²⁰²Pb in the i13/2–p3/2–f5/2–p1/2 shell model with a contact force

²⁰²Pb is modelled as 20 neutrons outside an inert ¹⁸²Pb core, in the finite basis of the orbits 0i13/2, 2p3/2, 1f5/2 and 2p1/2 at ε = 0, 0.7, 1 and 1.6 MeV. They interact only through the contact force −C b³ δ(r₁ − r₂), for oscillator orbitals of length b, with C = 50 MeV. Bound the ground-state energy E, the lowest of 13,130 levels.

Bounds are rounded outwards (lower ones down, upper ones up). Gaps come from the printed numbers, and each set of other percentages is rounded to sum to 100%, counting any unlisted rest.

Some diagonal elements of the interaction V, in MeV:
p3/2–p3/2, J = 0, 2: −1.45, −0.29
p3/2–f5/2, J = 1…4: 0, −0.09, 0, −0.31
p3/2–p1/2, J = 1, 2: 0, −0.58
f5/2–f5/2, J = 0, 2, 4: −1.30, −0.30, −0.12
f5/2–p1/2, J = 2, 3: −0.32, 0
p1/2–p1/2, J = 0: −0.72
Between J = 0 pairs in i13/2, p3/2, f5/2, p1/2, V ≈ [−2.35, −0.64, −0.93, −0.45; −0.64, −1.45, −0.66, −1.02; −0.93, −0.66, −1.30, −0.46; −0.45, −1.02, −0.46, −0.72].

Average over all determinants of (i13/2)¹⁴ (p3/2)⁴ (f5/2)². Pair counts times means of the unrounded V are 91·(−0.1807) for i13/2–i13/2, 56·(−0.0852) for i13/2–p3/2, 28·(−0.1013) for i13/2–f5/2, 6·(−0.4824) for p3/2–p3/2, 8·(−0.1340) for p3/2–f5/2 and 1·(−0.2590) for f5/2–f5/2. With Σε = 4.8, this centroid gives E ≤ −23.47.

H is the sum over 190 pairs of V + (ε₁ + ε₂)/19, whose lowest eigenvalues are at least −3.622 (J = 0⁺), −1.416 (J = 0⁺), −1.139 (J = 2⁺), −0.570 (J = 0⁺), −0.531 (J = 2⁺), −0.491 (J = 4⁺), −0.312 (J = 5⁻), −0.305 (J = 7⁻) and −0.264 (J = 9⁻). So E ≥ 190·(−3.622) ≥ −688.18. By Yang's bound one pair state holds at most 20·8/(2·26) = 40/13 pairs, so filling the multiplets gives E ≥ (40/13)·(−3.622) + (40/13)·(−1.416) + (200/13)·(−1.139) + (40/13)·(−0.570) + (200/13)·(−0.531) + (360/13)·(−0.491) + (440/13)·(−0.312) + (600/13)·(−0.305) + (550/13)·(−0.264) ≥ −92.36.

Minimizing ⟨H⟩ over two-body density matrices that obey necessary conditions gives a lower bound. Coupled to good angular momentum, the matrix has 67 entries. D, Q and G require ⟨O†O⟩ ≥ 0 for O = aa, a†a† and a†a, and T1 and T2 require ⟨O†O + OO†⟩ ≥ 0 for a†a†a† and a†a†a, in blocks labelled by the rank and parity of O. Where a row's optimum clearly violates a block not yet imposed, one is named.
conditions | blocks, largest size | E ≥ | gap | violated eigenvalue | time
D | 15, 6 | −688.031 | 14458% | G(1⁺): −20 | 30 ms
DQ | 30, 6 | −71.676 | 956% | G(1⁺): −1.6 | 50 ms
DG | 35, 9 | −28.307 | 6.0% | Q(0⁺): −0.51 | 90 ms
DQG | 50, 9 | −28.111 | 1.7% | T2(1/2⁻): −0.12 | 0.1 s
+T1 | 80, 16 | −28.111 | 1.7% | T2(1/2⁻): −0.12 | 0.4 s
+T2 | 115, 50 | −28.041 | 0.13% | – | 2 s
From above, Hartree–Fock (0.2 s) gives −24.108, seniority 0 (15 states, 10 ms) gives −28.032 and diagonalization in the better parity sector (6,644 states, 2 s) gives −28.035. So −28.041 ≤ E ≤ −28.035 MeV, with the lower bound from the +T2 row, whose own certificate isn't printed. Gaps to that upper bound are shares of 4.565 MeV, the trial state's gain below the centroid.

In the trial state, the DQG certificate's squares make up its gap of 0.076 MeV (Q 80%, G 20%). Of its 20 G blocks, these matter most. Listed, from unrounded values, are the lowest eigenvalue at the DQ optimum, the MeV lost if the block is dropped, its squares' value in the trial state, and the main transitions in its leading square.
block | eigenvalue | loss | value | transitions
(1⁺) | −1.60 | 3.5 | <0.001 | 70% i13/2→i13/2, 16% p3/2→p3/2, 6% p1/2→p1/2
(3⁺) | −1.31 | 0.75 | 0.004 | 91% i13/2→i13/2, 5% p3/2→p3/2
(9⁺) | −0.69 | 0.028 | <0.001 | 100% i13/2→i13/2

The orbits' occupations (uncertified), and the number of pairs in the fullest J = 0 state, with I the total spin:
optimum | i13/2 | p3/2 | f5/2 | p1/2 | pairs | ⟨I²⟩
DQ | 11.60 | 2.69 | 4.51 | 1.20 | 15.49 | −542.7
DQG | 12.50 | 3.07 | 3.47 | 0.96 | 2.75 | 0.0
+T1 | 12.50 | 3.07 | 3.47 | 0.96 | 2.75 | 0.0
+T2 | 12.44 | 3.04 | 3.50 | 1.02 | 2.78 | 0.02
Hartree–Fock | 14.00 | 4.00 | 0 | 2.00 | 1.00 | 0
seniority 0 | 12.42 | 3.04 | 3.51 | 1.03 | 2.79 | 0
diagonalization | 12.43 | 3.04 | 3.51 | 1.03 | 2.79 | 0

Neighbouring nuclei, with the same H, have these two lower bounds and upper bound:
nucleus | DQG | +T2 | E ≤
²⁰⁰Pb | −25.62 | −25.49 | −25.47
²⁰¹Pb | −26.87 | −26.78 | −25.26
²⁰²Pb | −28.12 | −28.05 | −28.03
²⁰³Pb | −29.34 | −29.30 | −27.86
²⁰⁴Pb | −30.56 | −30.54 | −30.52
Removing a neutron from ²⁰²Pb changes E by 1.25 to 2.79 MeV. E(²⁰¹Pb) + E(²⁰³Pb) − 2E(²⁰²Pb) is between −0.02 and 2.98, which leaves its sign open.